Delsarte–Yudin bounds for 150 particles on the sphere S⁵ with the Riesz repulsion 1/r⁴

N = 150 classical particles lie on the unit sphere in ℝ⁶, and r is the chord between two. The energy E sums 1/r⁴ over all 11175 pairs, and E₀ is its minimum.

Bounds are rounded outwards (lower ones down, upper ones up). Gaps come from the printed bounds.

With t = x·y = 1 − r²/2, a pair has f(t) = 1/(2 − 2t)². The zonal polynomials of S⁵ are P₁ = t, P₂ = (6t² − 1)/5, P₃ = (8t³ − 3t)/5, P₄ = (80t⁴ − 48t² + 3)/35, P₅ = (24t⁵ − 20t³ + 3t)/7, P₆ = (112t⁶ − 120t⁴ + 30t² − 1)/21, P₇ = (128t⁷ − 168t⁵ + 60t³ − 5t)/15, … By the addition theorem, each structure factor S_k = 1 + (1/75) Σ_pairs P_k(t) is a sum of squares. For h = Σ c_k P_k,
E = 11250 c₀ − 75 h(1) + Σ_pairs (f − h) + 75 Σ_(k≥1) c_k S_k,
so E₀ ≥ 11250 c₀ − 75 h(1) if h ≤ f and c₁, c₂, … ≥ 0.

Where should h touch f? The uniform moments are ⟨t^j⟩ = 0, 1/6, 0, 1/16, 0, 1/32, 0, 7/384, … If S₁ to S_m vanished, a particle's 149 partners would have Σ t^j = 150⟨t^j⟩ − 1 = −1, 24, −1, 67/8, −1, 59/16, −1, 111/64, … up to j = m. Rule m, the Gauss or Radau quadrature for these sums, puts w partners at each root t of a polynomial. As f's derivatives are nonnegative, its Hermite interpolant there is an h ≤ f. Each has c_k ≥ 0, and proves E₀ ≥ 75 Σ w f. The last column is the rule's own 1 + Σ w P_(m+1)(t), which no real configuration can make negative. All entries are calculated from the unrounded t and w.
m | polynomial | t (w) | f(t) | lower bound | S_(m+1)
1 | 149t + 1 | −0.007 (149) | 0.2467 | 2756 | −29
2 | (t + 1)(148t − 23) | −1 (20.91), 0.155 (128.09) | 0.06250, 0.3505 | 3464 | −31
3 | 143t² + 5t − 23 | −0.419 (72.5), 0.384 (76.5) | 0.1242, 0.6587 | 4454 | −10
4 | (t + 1)(184t² − 36t − 23) | −1 (5.2), −0.269 (85.34), 0.465 (58.45) | 0.06250, 0.1552, 0.8723 | 4842 | −10
5 | 328t³ + 40t² − 113t − 5 | −0.630 (30.15), −0.044 (79.9), 0.552 (38.95) | 0.09407, 0.2295, 1.246 | 5227 | −3.7
6 | (t + 1)(1440t³ − 152t² − 432t + 19) | −1 (1.6), −0.520 (41.48), 0.044 (73.33), 0.582 (32.6) | 0.06250, 0.1082, 0.2733, 1.431 | 5345 | −2.5
7 | 2920t⁴ + 1400t³ − 1332t² − 420t + 57 | −0.787 (9.23), −0.395 (45.73), 0.105 (64.73), 0.597 (29.32) | 0.07830, 0.1285, 0.3123, 1.538 | 5392.8 | 1.7
At m = 8, the rule has a root outside (−1, 1). Rule 7 has S₉ = 4.8, S₁₀ = 0.33, S₁₁ = −2.1, S₁₂ = 1.5, S₁₃ = 1.7.

For an explicit h of degree 7, round the nodes to −0.8, −0.8, −0.4, −0.4, 0.1, 0.1, 0.6, 0.6 (doubled where h is tangent). Calculated unrounded and shown to 5 decimals, f's divided differences are
order 0: 0.07716, 0.07716, 0.12755, 0.12755, 0.30864, 0.30864, 1.5625, 1.5625
order 1: 0.08573, 0.12598, 0.18222, 0.36218, 0.68587, 2.50772, 7.8125
order 2: 0.10061, 0.1406, 0.35993, 0.64738, 3.64369, 10.60957
order 3: 0.09998, 0.2437, 0.57489, 2.99631, 13.93176
order 4: 0.15969, 0.36799, 2.42142, 10.93544
order 5: 0.23144, 1.46674, 8.51402
order 6: 0.88236, 5.03378
order 7: 2.9653
h = 0.07716 + 0.08573(t + 0.8) + 0.10061(t + 0.8)² + 0.09998(t + 0.8)²(t + 0.4) + 0.15969(t + 0.8)²(t + 0.4)² + 0.23144(t + 0.8)²(t + 0.4)²(t − 0.1) + 0.88236(t + 0.8)²(t + 0.4)²(t − 0.1)² + 2.9653(t + 0.8)²(t + 0.4)²(t − 0.1)²(t − 0.6)
= 0.24879 + 0.51776t + 0.75164t² + 0.48174t³ + 0.36307t⁴ + 3.03256t⁵ + 5.62684t⁶ + 2.9653t⁷
= 0.5726 + 1.59135 P₁ + 2.56629 P₂ + 3.03886 P₃ + 2.79642 P₄ + 2.01965 P₅ + 1.05503 P₆ + 0.3475 P₇.
Here f − h = (t + 0.8)²(t + 0.4)²(t − 0.1)²(t − 0.6)² f⁽⁸⁾(ξ)/40320 ≥ 0, h(1) = 13.9877 and E₀ ≥ 5392.

Rule 7 violates S₁₁ ≥ 0. Linear programs go further, with h ≤ f proved in interval arithmetic.
degree | k > 7 held at S_k ≈ 0 | nearest shells t (w) with w ≥ 0.01, uncertified | lower bound | next S_k ≤ −0.002 (k ≤ 24) | seconds
11 | 11 | −0.213 (30.98), 0.139 (55.63), 0.601 (28.35) | 5401.3 | S₁₂ = −0.11 | 0.1
12 | 11, 12 | −0.203 (30.24), 0.141 (55.17), 0.601 (28.34) | 5401.3 | – | 0.09

The best of 475 numerical descents has, numerically, 75 kinds of site, with t from −1 to 0.693. Its verified energy gives 5401.3 ≤ E₀ ≤ 5451.9. Relative to the upper bound, the gap is 49% at degree 1, 36% at 2, 18% at 3, 11% at 4, 4.1% at 5, 2.0% at 6, 1.1% at 7, 0.93% at 11 and 0.93% at 12.

Of the remaining gap of 50.6, Σ (f − h) supplies 92.4% (all shares are uncertified, and from unrounded values). Here the trial's pairs are assigned to the relaxed optimum's nearest shell in t:
r | partners, relaxed | partners, trial | share of gap
0.894 | 28.3 | 30.48 | 51.5%
1.311 | 55.2 | 49.28 | 9.3%
1.551 | 30.2 | 36.77 | 1.1%
1.735 | 29.7 | 30 | 3.1%
1.915 | 5.56 | 2.47 | 27.4%
The S_k supply 7.6%, with under 0.1% from those that the next table leaves out. Forbidding P_k at degree 12 adds the last column to the relative gap. A 0 means zero within the solvers' tolerance.
k | c_k | relaxed S_k | trial S_k | share of gap | loss
1 | 1.60 | 0 | 0 | 0% | 75%
2 | 2.59 | 0 | 0.00026 | 0.1% | 44%
4 | 2.85 | 0 | 0.0025 | 1.0% | 16%
5 | 2.10 | 0 | 0 | 0% | 8.8%
6 | 1.12 | 0 | 0.034 | 5.7% | 2.7%
7 | 0.408 | 0 | 0 | 0% | 0.63%
8 | 0 | 2.3 | 4.0 | 0% | 0
9 | 0 | 3.5 | 0 | 0% | 0
10 | 0 | 0.38 | 1.9 | 0% | 0
12 | 0.00424 | 0 | 1.3 | 0.8% | 0.00031%

No slack term can exceed the gap, so a ground state has every r ≥ 0.35 (by interval bounds on the last f − h; the trial's least is 0.783) and S₁ ≤ 50.6/(75c₁) ≤ 0.43, or |Σx| ≤ 8.1.